Quantum Max Cut on a graph with 7 vertices and 11 edges

On 7 qubits, hᵢⱼ = (1 − SWAPᵢⱼ)/2 projects on a singlet. Bound the top eigenvalue λ of Σ hᵢⱼ over the 11 edges 1–2, 1–7, 2–3, 3–4, 3–5, 3–6, 4–5, 4–6, 5–6, 5–7, 6–7.

Bounds are rounded outwards (lower ones down, upper ones up). Percentages come from the printed bounds, and the share of λ that the matching achieves is rounded down.

Any state's score bounds λ from below. A maximum cut, {1,3,4,7} | {2,5,6}, misses 1–7, 3–4, 5–6, and scores 8/2 as a product state. Singlets on the matching 1–7, 3–6, 4–5 leave 1/4 on the other edges, and score 3 + 8/4 = 5.

From above, a star of d edges has Σh ≤ (d+1)/2, so the positive parts of 2⟨h⟩ − 1 form a fractional matching. Its dual, yᵢ + yⱼ ≥ 1 with y = 1/2 on every vertex, gives λ ≤ (11 + 3.5)/2 = 7.25.

Squares of Hermitian operators are nonnegative, and expand by h² = h and {hᵢⱼ, hᵢₖ} = (hᵢⱼ + hᵢₖ − hⱼₖ)/2. Images are under (5 6).
  (3 − 2(h₁₂ + h₁₇))² = 9 − 6(h₁₂ + h₁₇) − 2h₂₇, weight 10
  (3 − 2(h₁₂ + h₂₃))² = 9 − 6(h₁₂ + h₂₃) − 2h₁₃, weight 42
  (4 − 2(h₂₃ + h₃₅ + h₃₆) − h₃₄)² = 16 − 7(h₂₃ + h₃₅ + h₃₆) − 4h₃₄ − (h₂₄ + h₄₅ + h₄₆) − 2(h₂₅ + h₂₆ + h₅₆), weight 9
  (3 − h₃₄ − 2(h₄₅ + h₄₆))² = 9 − 3h₃₄ − 5(h₄₅ + h₄₆) − (h₃₅ + h₃₆) − 2h₅₆, weight 7
  (8 − 4h₃₅ − 5(h₄₅ + h₅₆) − 3h₅₇)² = 64 − 22h₃₅ − 25(h₄₅ + h₅₆) − 18h₅₇ − 10(h₃₄ + h₃₆) − 6h₃₇ − 12.5h₄₆ − 7.5(h₄₇ + h₆₇), weight 5, 2 images
  (5 − 3h₁₇ − 2(h₅₇ + h₆₇))² = 25 − 15h₁₇ − 11(h₅₇ + h₆₇) − 3(h₁₅ + h₁₆) − 2h₅₆, weight 17
  (3 − 2(h₃₄ + h₃₅ + h₄₅))² = 9 − 6(h₃₄ + h₃₅ + h₄₅), weight 14, 2 images
The weighted sum is ≥ 0, with constant 10×9 + 42×9 + 9×16 + 7×9 + 2×5×64 + 17×25 + 2×14×9 = 1992. Dropping non-edges, each coefficient of −h should reach 315:
  1–2: 10×6 + 42×6 = 312, short by 3
  1–7: 10×6 + 17×15 = 315
  2–3: 42×6 + 9×7 = 315
  3–4: 9×4 + 7×3 + 2×5×10 + 2×14×6 = 325
  3–5, 3–6: 9×7 + 7×1 + 5×22 + 5×10 + 14×6 = 314, short by 1 each
  4–5, 4–6: 9×1 + 7×5 + 5×25 + 5×12.5 + 14×6 = 315.5
  5–6: 9×2 + 7×2 + 2×5×25 + 17×2 = 316
  5–7, 6–7: 5×18 + 5×7.5 + 17×11 = 314.5, short by 0.5 each
Since h ≤ 1, λ ≤ (1992 + 6)/315 < 6.3429.

Diagonalization certifies 5.61151 ≤ λ ≤ 5.61152. Measured from the lower end, the stars are 29% off and these squares 13%. At level k of a hierarchy, a semidefinite program finds the best sum of squares of degree-k polynomials in Paulis or swaps:
  Pauli level 1 (16 moments): λ ≤ 7.3497, 31% off
  swap level 1 (81 moments): λ ≤ 5.8623, 4.5% off
  Pauli level 2 (81 moments): λ ≤ 5.7781, 3.0% off
  swap level 2 (141 moments, 0.4 s): λ ≤ 5.61152, <0.001% off

Uncertified ⟨h⟩ at swap level 1 (in brackets, the top eigenstate), for one edge of each symmetry class: 0.67 (0.87) on 1–2, 0.63 (0.29) on 1–7, 0.69 (0.55) on 2–3, 0.27 (0.08) on 3–4, 0.50 (0.47) on 3–5, 0.63 (0.73) on 4–5, 0.13 (0.00) on 5–6, 0.60 (0.71) on 5–7. The relaxation puts 7.727 on the 21 pairs within {1…7}, where a total spin ≥ 1/2 allows (7 − 1)(7 + 3)/8 = 7.5. That constraint alone gives 5.7753, closing 35% of the gap.

Total spin 7/2 scores 0. For each lower total spin S, the top eigenvalue, and its bound from swap level 1 with ⟨hS²⟩ = S(S+1)⟨h⟩ imposed:
  S = 5/2, irrep [6,1], dimension 7 − 1 = 6: 2.752; bound 2.753
  S = 3/2, irrep [5,2], dimension 21 − 7 = 14: 4.662; bound 4.710
  S = 1/2, irrep [4,3], dimension 35 − 21 = 14: 5.612; bound 5.729
Only S = 1/2 has a bound reaching λ.

By the printed squares alone, the matching achieves 5/6.3429 ≥ 78.8% of λ.